Three-index conditions on a few orbitals: phosgene (COCl₂) with C–O at 2.4 Å, (8e, 8o)

The model geometry is planar C2v, with these bond lengths in Å: each C–Cl 1.73; C–O 1.18. Angle: Cl1–C–Cl2 112°. From there C–O is set to 2.4 Å, the pieces moving rigidly. H is the Coulomb Hamiltonian of 8 electrons in the 8 natural orbitals of a ¹A₁ CASSCF/def2-SVP solution, with 20 inner orbitals (9 a₁, 2 a₂, 2 b₁, 7 b₂) kept full. This finite model is defined by its integrals in double precision, and its lower bounds say nothing about the continuum.

Orbitals (C2v labels; main atomic weights):
1 (a₁): σ(C–Cl); Cl 3p 52%, C 2s 40%
2 (b₂): σ(C–Cl); Cl 3p 62%, C 2p 37%
3 (a₁): σ(C–O); O 2p 53%, C 2p 27%
4 (b₁): π(C–O); O 2p 55%, C 2p 41%
5 (b₁): π*(C–O); C 2p 48%, O 2p 45%
6 (a₁): σ*(C–O); O 2p 46%, C 2p 28%
7 (a₁): σ*(C–Cl); Cl 3p 41%, C 2p 29%
8 (b₂): σ*(C–Cl); C 2p 52%, Cl 3p 35%

The determinant Φ with occupations |22220000⟩ lies at −1030.7872 hartree. E is H's lowest singlet eigenvalue, in millihartree (mEh) from there, and −E will be called the correlation energy. On which orbitals must T1 and T2′ be imposed to mend the DQG lower bound?

Energy bounds are rounded outwards (lower ones down, upper ones up). The gaps and percentages that follow come from the printed numbers.

⟨H⟩ is linear in the one- and two-electron density matrices (the moments), so its minimum under conditions that every state obeys is a lower bound, here certified in interval arithmetic. The minimizing moments are called the optimum. With annihilators a, occupations n = a†a and their total N, ⟨B†B⟩ ≥ 0 for any linear combination B of monomials aa (D), a†a† (Q) or a†a (G). For aaa (T1) or a†aa (T2), the three-electron terms cancel in ⟨B†B + BB†⟩ ≥ 0. T2′ is ⟨B†B + CC†⟩ ≥ 0, where C is of type a†aa and B adds single annihilators to it. The moments are spin-invariant, and obey the sum rules ⟨X(N − 8)⟩ = ⟨XS_z⟩ = 0 for X = 1 or a†a.

Full CI (492 ¹A₁ functions) gives a state Ψ with the leading weights |22220000⟩ 0.395, |22202000⟩ 0.225, |22111100⟩ 0.159, |22020200⟩ 0.101, |22002200⟩ 0.085, |11220011⟩ 0.0036 and occupations 1.974, 1.969, 1.448, 1.190, 0.809, 0.554, 0.030, 0.026. With such a weight, Φ may lie well above the Hartree–Fock determinant, which would make relative gaps look smaller. Ψ proves E ≤ −400.393 and is numerically exact, so a lower bound's gap to that is its own slack. DQG gives E ≥ −422.4 in 0.1 s, a gap of 22.007 mEh, or 5.5% of the correlation energy.

Restricted to k orbitals, T1 and T2′ are matrices with one row for each operator, or k(2k² − k + 1) spin-adapted rows. The DQG optimum, with (uncertified) occupations 1.960, 1.958, 1.503, 1.215, 0.751, 0.533, 0.043, 0.036, violates them by over 10⁻⁵ on 8 of the 28 pairs, 47 of the 56 triples and 70 of the 70 quadruples of orbitals. An eigenvalue is the least value of a condition's mean square over B with coefficients of norm 1. Each line below adds the conditions on one of the most violated sets to DQG, or on all sets of a size at once, as separate matrices.
orbitals | rows | lowest eigenvalue | E ≥ | DQG gap closed
{4,5} | 14 | −0.0061 | −422.3 | 0.5%
{1,8} | 14 | −0.0058 | −422.0 | 1.8%
{3,4,5} | 48 | −0.025 | −421.9 | 2.3%
{4,5,6} | 48 | −0.020 | −422.0 | 1.8%
{3,4,6} | 48 | −0.019 | −421.9 | 2.3%
{3,4,5,6} | 116 | −0.070 | −419.34 | 14%
{1,3,4,5} | 116 | −0.030 | −421.4 | 4.5%
{2,3,4,5} | 116 | −0.029 | −421.8 | 2.7%
{3,4,5,7} | 116 | −0.027 | −421.8 | 2.7%
all pairs | 392 | – | −421.8 | 2.7%
all triples | 2688 | – | −419.32 | 14%
all quadruples | 8120 | – | −413.65 | 40%

Now grow the best of those quadruples, 3 [σ(C–O)], 4 [π(C–O)], 5 [π*(C–O)] and 6 [σ*(C–O)], by adding each time the orbital that exposes the lowest eigenvalue. The DQG optimum violates T1 on the set. Take B₁ = a₆↑a₄↓a₄↑ and B₂ = a₅↑a₄↑a₃↓ (braces are anticommutators).
rounded mean of | Ψ | DQG
{B₁†, B₁} = n₄↑n₄↓n₆↑ + (1−n₄↑)(1−n₄↓)(1−n₆↑) = 1 − n₄↑ − n₄↓ − n₆↑ + n₄↑n₄↓ + n₄↑n₆↑ + n₄↓n₆↑ | 0.336 | 0.377
{B₂†, B₂} = n₃↓n₄↑n₅↑ + (1−n₃↓)(1−n₄↑)(1−n₅↑) | 0.109 | 0.036
{B₁†, B₂} = −[n₄↑ + (1−n₄↑)]a†₄↓a†₆↑a₅↑a₃↓ = −a†₄↓a†₆↑a₅↑a₃↓ | 0.185 | 0.149
In the last column the cross term's size exceeds the Cauchy–Schwarz limit √(0.377×0.036) = 0.116. For B = B₁ − 2B₂, ⟨B†B + BB†⟩ = 0.377 + 4×0.036 − 4×0.149 = −0.075, against 0.032 in Ψ.
The DQG optimum violates T2′ on the set. Take B₁ = a†₄↓a₅↑a₃↑ and B₂ = a†₃↓a₆↑a₃↑.
rounded mean of | Ψ | DQG
{B₁†, B₁} = n₃↑(1−n₄↓)n₅↑ + (1−n₃↑)n₄↓(1−n₅↑) = n₄↓ − n₃↑n₄↓ + n₃↑n₅↑ − n₄↓n₅↑ | 0.337 | 0.384
{B₂†, B₂} = n₃↑(1−n₃↓)n₆↑ + (1−n₃↑)n₃↓(1−n₆↑) | 0.108 | 0.034
{B₁†, B₂} = −[n₃↑ + (1−n₃↑)]a†₃↓a†₅↑a₆↑a₄↓ = −a†₃↓a†₅↑a₆↑a₄↓ | 0.185 | 0.149
In the last column the cross term's size exceeds the Cauchy–Schwarz limit √(0.384×0.034) = 0.114. For B = B₁ − 2B₂, ⟨B†B + BB†⟩ = 0.384 + 4×0.034 − 4×0.149 = −0.076, against 0.029 in Ψ. With 116 rows on {3,4,5,6} (0.1 s), E ≥ −419.34: 14% of the DQG gap is closed.

Adding orbital 1, 2, 7 or 8 would expose an eigenvalue of −0.011, −0.0066, −0.020 or −0.0057, so 7 [σ*(C–Cl)] is next. The previous optimum violates T1 on the enlarged set. Take B₁ = a₇↑a₄↑a₃↑ and B₂ = a₆↑a₅↑a₃↑.
rounded mean of | Ψ | optimum
{B₁†, B₁} = n₃↑n₄↑n₇↑ + (1−n₃↑)(1−n₄↑)(1−n₇↑) = 1 − n₃↑ − n₄↑ − n₇↑ + n₃↑n₄↑ + n₃↑n₇↑ + n₄↑n₇↑ | 0.1006 | 0.0881
{B₂†, B₂} = n₃↑n₅↑n₆↑ + (1−n₃↑)(1−n₅↑)(1−n₆↑) | 0.0014 | 0.0004
{B₁†, B₂} = [n₃↑ + (1−n₃↑)]a†₄↑a†₇↑a₆↑a₅↑ = a†₄↑a†₇↑a₆↑a₅↑ | −0.0008 | 0.0099
In the last column the cross term's size exceeds the Cauchy–Schwarz limit √(0.0881×0.0004) = 0.0059. For B = B₁ − 6B₂, ⟨B†B + BB†⟩ = 0.0881 + 36×0.0004 − 12×0.0099 = −0.0163, against 0.1606 in Ψ.
The previous optimum violates T2′ on the enlarged set. Take B₁ = a†₃↓a₆↑a₄↑, B₂ = a†₃↓a₅↑a₃↑ and B₃ = a†₇↓a₇↑a₅↑, with {B₁†, B₃} = 0.
rounded mean of | Ψ | optimum
{B₁†, B₁} = (1−n₃↓)n₄↑n₆↑ + n₃↓(1−n₄↑)(1−n₆↑) = n₃↓ − n₃↓n₄↑ − n₃↓n₆↑ + n₄↑n₆↑ | 0.3368 | 0.3241
{B₂†, B₂} = n₃↑(1−n₃↓)n₅↑ + (1−n₃↑)n₃↓(1−n₅↑) | 0.0422 | 0.0522
{B₃†, B₃} = n₅↑n₇↑(1−n₇↓) + (1−n₅↑)(1−n₇↑)n₇↓ | 0.0062 | 0.0011
{B₁†, B₂} = [(1−n₃↓) + n₃↓]a†₄↑a†₆↑a₅↑a₃↑ = a†₄↑a†₆↑a₅↑a₃↑ | −0.1135 | −0.1233
{B₂†, B₃} = −[n₅↑ + (1−n₅↑)]a†₃↑a†₇↓a₇↑a₃↓ = −a†₃↑a†₇↓a₇↑a₃↓ | 0.0003 | −0.0035
For B = B₁ + 3B₂ + 5B₃, the last column gives ⟨B†B + BB†⟩ = 0.3241 + 9×0.0522 + 25×0.0011 − 6×0.1233 − 30×0.0035 = −0.0234, against 0.1996 in Ψ. With 230 rows on {3,4,5,6,7} (0.2 s), E ≥ −418.61: 17% of the DQG gap is closed.

Adding orbital 1, 2 or 8 would expose an eigenvalue of −0.027, −0.0040 or −0.0054, so 1 [σ(C–Cl)] is next. The previous optimum violates T1 on the enlarged set. Take B₁ = a₇↑a₅↑a₁↑ and B₂ = a₇↑a₄↑a₁↑.
rounded mean of | Ψ | optimum
{B₁†, B₁} = n₁↑n₅↑n₇↑ + (1−n₁↑)(1−n₅↑)(1−n₇↑) = 1 − n₁↑ − n₅↑ − n₇↑ + n₁↑n₅↑ + n₁↑n₇↑ + n₅↑n₇↑ | 0.0037 | 0.0009
{B₂†, B₂} = n₁↑n₄↑n₇↑ + (1−n₁↑)(1−n₄↑)(1−n₇↑) | 0.0041 | 0.0008
{B₁†, B₂} = [n₁↑n₇↑ − (1−n₁↑)(1−n₇↑)]a†₅↑a₄↑ = −(1 − n₁↑ − n₇↑)a†₅↑a₄↑ | 0.0003 | −0.0039
In the last column the cross term's size exceeds the Cauchy–Schwarz limit √(0.0009×0.0008) = 0.0008. For B = B₁ + B₂, ⟨B†B + BB†⟩ = 0.0009 + 0.0008 − 2×0.0039 = −0.0061, against 0.0084 in Ψ.
The previous optimum violates T2′ on the enlarged set. Take B₁ = a†₁↓a₇↑a₁↑ and B₂ = a†₃↓a₇↑a₁↑.
rounded mean of | Ψ | optimum
{B₁†, B₁} = n₁↑(1−n₁↓)n₇↑ + (1−n₁↑)n₁↓(1−n₇↑) = n₁↓ − n₁↑n₁↓ + n₁↑n₇↑ − n₁↓n₇↑ | 0.0059 | 0.0027
{B₂†, B₂} = n₁↑(1−n₃↓)n₇↑ + (1−n₁↑)n₃↓(1−n₇↑) | 0.0049 | 0.0019
{B₁†, B₂} = −[n₁↑n₇↑ − (1−n₁↑)(1−n₇↑)]a†₃↓a₁↓ = (1 − n₁↑ − n₇↑)a†₃↓a₁↓ | 0.0005 | 0.0037
In the last column the cross term's size exceeds the Cauchy–Schwarz limit √(0.0027×0.0019) = 0.0023. For B = B₁ − B₂, ⟨B†B + BB†⟩ = 0.0027 + 0.0019 − 2×0.0037 = −0.0028, against 0.0098 in Ψ. With 402 rows on {1,3,4,5,6,7} (0.5 s), E ≥ −411.84: 48% of the DQG gap is closed.

Adding orbital 2 or 8 would expose an eigenvalue of −0.0095 or −0.0073, so 2 [σ(C–Cl)] is next. With 644 rows on {1,2,3,4,5,6,7} (0.7 s), E ≥ −408.93: 61% of the DQG gap is closed.

Orbital 8 [σ*(C–Cl)] comes last. With 968 rows on {1,2,3,4,5,6,7,8} (1.3 s), E ≥ −402.283: 91% of the DQG gap is closed, and 1.890 mEh (0.47% of the correlation energy) is left.

Leaving one orbital out loses part of the full gain, from DQG to T1 and T2′ on all orbitals:
orbital | occupation in Ψ | E ≥ | share of the full gain lost
1 [σ(C–Cl)] | 1.974 | −414.18 | 59%
2 [σ(C–Cl)] | 1.969 | −408.98 | 33%
3 [σ(C–O)] | 1.448 | −412.28 | 50%
4 [π(C–O)] | 1.190 | −411.02 | 43%
5 [π*(C–O)] | 0.809 | −411.00 | 43%
6 [σ*(C–O)] | 0.554 | −412.70 | 52%
7 [σ*(C–Cl)] | 0.030 | −413.13 | 54%
8 [σ*(C–Cl)] | 0.026 | −408.93 | 33%

So 6 of the 8 orbitals, with 42% of the rows, bring 52% of what all 8 gain.